14 repelling beads joined by 13 springs into a star with arms of 3, 3, 3 and 4 springs

Classical beads a to n move in three dimensions. Each of the springs ab, bc, cd, de, dh, dk, ef, fg, hi, ij, kl, lm, mn has the energy r²/2, and each of the 91 pairs of beads adds 1/r, r being their distance. Springs can cross. Enclose the lowest energy E₀.

Bounds are rounded outwards (lower ones down, upper ones up), the best c down, and energies in other dimensions up. Gaps come from the printed bounds.

For any w > 0, 1/r ≥ m(w) − wr²/2 with m = (3/2)w^(1/3), and equality at w = 1/r³. Giving each pair a weight w leaves Σ m(w) plus a quadratic form in the positions, with the matrix Ω = L − L(w), where L is the springs' graph Laplacian and L(w) that of the weights. So Ω ⪰ 0 proves E₀ ≥ Σ m(w).

Equal weights. The degrees are 1, 2, 2, 4, 2, 2, 1, 2, 2, 1, 2, 2, 2, 1, and det(λ − L) = λ(λ³ − 5λ² + 6λ − 1)²(λ⁷ − 16λ⁶ + 100λ⁵ − 312λ⁴ + 512λ³ − 424λ² + 152λ − 14). Its lowest nonzero root, 0.13575, must cover the eigenvalue 14w of L(w), so w = 0.009696 (rounded down) and E₀ ≥ 29.10.

Paths. There are 13, 15, 17, 19, 15, 9, 3 pairs at graph distances D = 1, 2, 3, 4, 5, 6, 7. Try w = c/D³. By Cauchy–Schwarz a pair's r² is at most D times the sum of r² along a shortest path, so it loads each spring there by c/D², shared equally among such paths. The loads, divided by c, are
dk: 1 + 4/4 + 7/9 + 10/16 + 9/25 + 6/36 + 3/49 = 3.9907
cd de dh: 1 + 4/4 + 7/9 + 9/16 + 7/25 + 4/36 + 1/49 = 3.7518
kl: 1 + 2/4 + 5/9 + 7/16 + 9/25 + 6/36 + 3/49 = 3.0809
bc ef hi: 1 + 2/4 + 4/9 + 6/16 + 6/25 + 4/36 + 1/49 = 2.691
lm: 1 + 2/4 + 2/9 + 4/16 + 6/25 + 6/36 + 3/49 = 2.4401
ab fg ij: 1 + 1/4 + 1/9 + 3/16 + 3/25 + 3/36 + 1/49 = 1.7724
mn: 1 + 1/4 + 1/9 + 1/16 + 3/25 + 3/36 + 3/49 = 1.6882
Loads up to 1 keep Ω ⪰ 0, so c ≈ 0.2506. The unrounded c gives m ≈ 0.9457, 0.4728, 0.3152, 0.2364, 0.1891, 0.1576, 0.1351 and E₀ ≥ 33.89. Testing Ω directly allows c = 0.3605, for 38.26.

Free weights. E is convex in the Gram matrix of the beads, so its minimum in 13 dimensions is easy to find, and its unrounded distances give the best w, here rounded down.
pairs | D | r | w | m
ab fg ij | 1 | 1.175 | 0.616 | 1.2763
bc ef hi | 1 | 1.408 | 0.358 | 1.0651
cd de dh | 1 | 1.657 | 0.219 | 0.9041
dk | 1 | 1.724 | 0.195 | 0.8698
kl | 1 | 1.496 | 0.298 | 1.0019
lm | 1 | 1.346 | 0.409 | 1.1134
mn | 1 | 1.157 | 0.645 | 1.2960
ac eg hj | 2 | 2.583 | 0.058 | 0.5806
bd df di | 2 | 3.065 | 0.0347 | 0.4893
ce ch eh | 2 | 2.679 | 0.052 | 0.5599
ck ek hk | 2 | 2.787 | 0.0462 | 0.5382
dl | 2 | 3.220 | 0.0299 | 0.4656
km | 2 | 2.843 | 0.0435 | 0.5275
ln | 2 | 2.504 | 0.0637 | 0.5991
ad dg dj | 3 | 4.240 | 0.0131 | 0.3536
be bh cf ci ei fh | 3 | 3.902 | 0.0168 | 0.3842
bk fk ik | 3 | 4.026 | 0.0153 | 0.3724
cl el hl | 3 | 4.116 | 0.0143 | 0.3641
dm | 3 | 4.567 | 0.0105 | 0.3285
kn | 3 | 4.000 | 0.0156 | 0.3748
ae ah cg cj ej gh | 4 | 4.997 | 0.00801 | 0.3001
ak gk jk | 4 | 5.129 | 0.0074 | 0.2923
bf bi fi | 4 | 4.944 | 0.00827 | 0.3033
bl fl il | 4 | 5.191 | 0.00715 | 0.2890
cm em hm | 4 | 5.387 | 0.00639 | 0.2784
dn | 4 | 5.724 | 0.00533 | 0.2620
af ai bg bj fj gi | 5 | 5.929 | 0.00479 | 0.2529
al gl jl | 5 | 6.194 | 0.0042 | 0.2420
bm fm im | 5 | 6.359 | 0.00388 | 0.2357
cn en hn | 5 | 6.504 | 0.00363 | 0.2305
ag aj gj | 6 | 6.831 | 0.00313 | 0.2194
am gm jm | 6 | 7.283 | 0.00258 | 0.2057
bn fn in | 6 | 7.411 | 0.00245 | 0.2022
an gn jn | 7 | 8.279 | 0.00176 | 0.1811
Ω has the diagonal 0.265, 0.903, 1.141, 2.959, 1.141, 0.903, 0.265, 1.141, 0.903, 0.265, 1.241, 1.122, 0.853, 0.247, and exact elimination finds only the positive pivots 0.265, 0.347, 0.230, 0.833, 0.805, 0.465, 0.0009, 0.675, 0.442, 0.0007, 0.262, 0.166, 0.01. So E₀ ≥ 40.011. Weights of 14 digits (0.02 s) give 40.029389, and with the best of 150 descents in 3D,
40.029389 ≤ E₀ ≤ 40.029390.

Relative to the upper bound, the gap is 27% with equal weights, 15% with paths, 4.4% with the best c and under 0.0001% with free weights. The relaxed optimum spans 3 dimensions (numerically), with Σx² = 76.9, 39.1, 39.1 along its principal axes. The best energies found in 1D (57.5637) and in 2D (40.4645) obey the same bound.